Order of two Bloch levels at M in a hexagonal lattice with space group P3̄1m

A particle in the infinite continuum has H = −∇² + V, with

V = 0.2 C₁ − 0.2 C₂
C₁ = cos x + cos y + cos(x − y)
C₂ = cos(2x − y + z) + cos(x − 2y − z) + cos(x + y − z)

The coordinates are the phases bᵢ·r of the cell's reciprocal basis, so ∇² = ∂x² + ∂x∂y + ∂y² + 0.5∂z², with energies in units of ħ²b₁²/2m. Reciprocal vectors G = (h, j, l) have integer entries, and |G|² = h² + hj + j² + 0.5l².

At Bloch vector k = (1/2, 0, 0), sector A is odd under (x, y, z) → (−x, −x + y, z) and (−x, −y, −z). Sector B is even under (−x, −x + y, z) and (−x, −y, −z). Bound their lowest levels, E_A and E_B, and Δ = E_B − E_A.

Bounds are rounded outwards (lower ones down, upper ones up), and each term in a sum's upper bound is rounded up. Percentages, and bounds on Δ for this V, come from the printed numbers.

Term by term V ≥ −(0.2×3 + 0.2×3) = −1.2, and subdividing the cell proves V ≥ v = −0.901.

Sector A has symmetrized waves of kinetic energy 0.25, 0.75, 1.75, …, of which six are needed.

function | kinetic energy t | mean square
f₁ = sin(x/2) | 0.25 | 1/2
f₂ = sin(3x/2 − y) + sin(x/2 + y) | 1.75 | 1
f₃ = sin(3x/2) | 2.25 | 1/2
f₄ = sin(3x/2 − y + z) + sin(x/2 + y − z) | 2.25 | 1
f₅ = sin(3x/2 − 2y − z) − sin(x/2 − 2y − z) | 3.75 | 1
f₆ = sin(5x/2 − y + z) + sin(3x/2 + y − z) | 5.25 | 1

C₁f₁ = −(1/2) f₁ + (1/2) f₂ + (1/2) f₃
C₂f₁ = −(1/2) f₄ + (1/2) f₅ + (1/2) f₆
Vf₁ = −0.1 f₁ + 0.1 f₂ + 0.1 f₃ + 0.1 f₄ − 0.1 f₅ − 0.1 f₆

So f₁ has energy θ = 0.25 − 0.1 = 0.15, and squared couplings (after normalization) w₂ = 0.1²×2 = 0.02, w₃ = 0.1² = 0.01, w₄ = 0.1²×2 = 0.02, w₅ = 0.1²×2 = 0.02 and w₆ = 0.1²×2 = 0.02. W = V − v is nonnegative with mean 0.801 in f₁, so Cauchy–Schwarz gives W ≥ |Wf₁⟩⟨Wf₁|/⟨f₁, Wf₁⟩ (Aronszajn). This rank-one term lifts the lowest level of −∇² + v from −0.651 to at least E, for any E between that and the next level, −0.151, at which Σ w/(t + v − E) ≤ 0.801²/(E + 0.651) − 0.801. At E = −0.16 the left side is 0.02/1.009 + 0.03/1.509 + 0.02/3.009 + 0.02/4.509 ≤ 0.020 + 0.020 + 0.007 + 0.005 = 0.052 and the right is at least 0.505, so E_A ≥ −0.16. V averages 0 in f₂, so f₁ + u f₂ has energy (0.15 + 0.4 u + 3.5 u²)/(1 + 2 u²), and u = −0.062 gives E_A ≤ 0.14.

Sector B starts at t = 0.25, 0.75, 0.75, …, of which seven are needed.

function | t | mean square
g₁ = cos(x/2) | 0.25 | 1/2
g₂ = cos(x/2 − y) | 0.75 | 1/2
g₃ = cos(3x/2 − y) + cos(x/2 + y) | 1.75 | 1
g₄ = cos(3x/2) | 2.25 | 1/2
g₅ = cos(3x/2 − y + z) + cos(x/2 + y − z) | 2.25 | 1
g₆ = cos(3x/2 − 2y − z) + cos(x/2 − 2y − z) | 3.75 | 1
g₇ = cos(5x/2 − y + z) + cos(3x/2 + y − z) | 5.25 | 1

C₁g₁ = (1/2) g₁ + g₂ + (1/2) g₃ + (1/2) g₄
C₂g₁ = (1/2) g₅ + (1/2) g₆ + (1/2) g₇
Vg₁ = 0.1 g₁ + 0.2 g₂ + 0.1 g₃ + 0.1 g₄ − 0.1 g₅ − 0.1 g₆ − 0.1 g₇

Here θ = 0.25 + 0.1 = 0.35, and w₂ = 0.2² = 0.04, w₃ = 0.1²×2 = 0.02, w₄ = 0.1² = 0.01, w₅ = 0.1²×2 = 0.02, w₆ = 0.1²×2 = 0.02 and w₇ = 0.1²×2 = 0.02. Now W has mean 1.001, and E = −0.19 lies between −0.651 and −0.151. The sum is 0.04/0.039 + 0.02/1.039 + 0.03/1.539 + 0.02/3.039 + 0.02/4.539 ≤ 1.026 + 0.020 + 0.020 + 0.007 + 0.005 = 1.078, against 1.001²/0.461 − 1.001 ≥ 1.172, so E_B ≥ −0.19. V averages 0 in g₂, so g₁ + u g₂ has energy (0.35 + 0.4 u + 0.75 u²)/(1 + u²), and u = −0.41 gives E_B ≤ 0.27.

So far −0.33 ≤ Δ ≤ 0.43, which leaves the order open. Now let P project on a sector's n functions of least kinetic energy, listed above or not. Ritz's upper bound ignores the rest. Schur's lower bound keeps the couplings to them, but lowers V to −0.901 among them. Aronszajn's lowers W = V + 0.901 ≥ 0 to WP(PWP)⁻¹PW, and also bounds the second level, which Temple's inequality needs.

sector | n | Ritz (upper) | Schur | Aronszajn | Temple | (upper − best lower)/splitting | time
A | 1 | 0.15 | −0.16 | −0.16 | no bound | 252% | 4 ms
A | 3 | 0.138 | 0.102 | 0.104 | −0.014 | 28% | 4 ms
A | 7 | 0.125 | 0.111 | 0.111 | 0.034 | 11% | 4 ms
A | 16 | 0.1183 | 0.1130 | 0.1131 | 0.0725 | 4.2% | 6 ms
A | 39 | 0.113964 | 0.113926 | 0.113926 | 0.113258 | 0.031% | 8 ms
A | 89 | 0.11393046 | 0.11392984 | 0.11392984 | 0.11391050 | 0.00050% | 22 ms
B | 1 | 0.35 | −0.23 | −0.19 | no bound | 438% | 4 ms
B | 3 | 0.268 | 0.208 | 0.213 | −1.464 | 45% | 4 ms
B | 10 | 0.250 | 0.233 | 0.233 | 0.144 | 14% | 5 ms
B | 28 | 0.2383 | 0.2369 | 0.2370 | 0.2244 | 1.1% | 7 ms
B | 65 | 0.237202 | 0.237179 | 0.237179 | 0.236710 | 0.019% | 17 ms
B | 144 | 0.23718101 | 0.23718096 | 0.23718096 | 0.23717964 | 4.1×10⁻⁵% | 50 ms

Hence 0.12325050 ≤ Δ ≤ 0.12325117, and A is lower. Among all the levels at this k (uncertified), E_A is band 1 and E_B is band 2.

First-order perturbation theory gives Δ = 0.2. Second order gives 0.15 − 0.02/1.5 − 0.03/2 − 0.02/3.5 − 0.02/5 ≈ 0.1120 for A, which is provably too low, by about 1.6% of |Δ|. For B it gives 0.35 − 0.04/0.5 − 0.02/1.5 − 0.03/2 − 0.02/3.5 − 0.02/5 ≈ 0.2320, which is provably too low, by about 4.2% of |Δ|.

By Hellmann–Feynman, ⟨C⟩ is a level's slope in that term's amplitude. The means in the converged states are uncertified, and the last column is proved.

term | mean in f₁ | in state A | in g₁ | in state B | Δ without the term
C₁ | −1/2 | −0.65 | 1/2 | −0.35 | [−0.000001, 0.000001]
C₂ | 0 | 0.20 | 0 | 0.21 | [0.124, 0.125]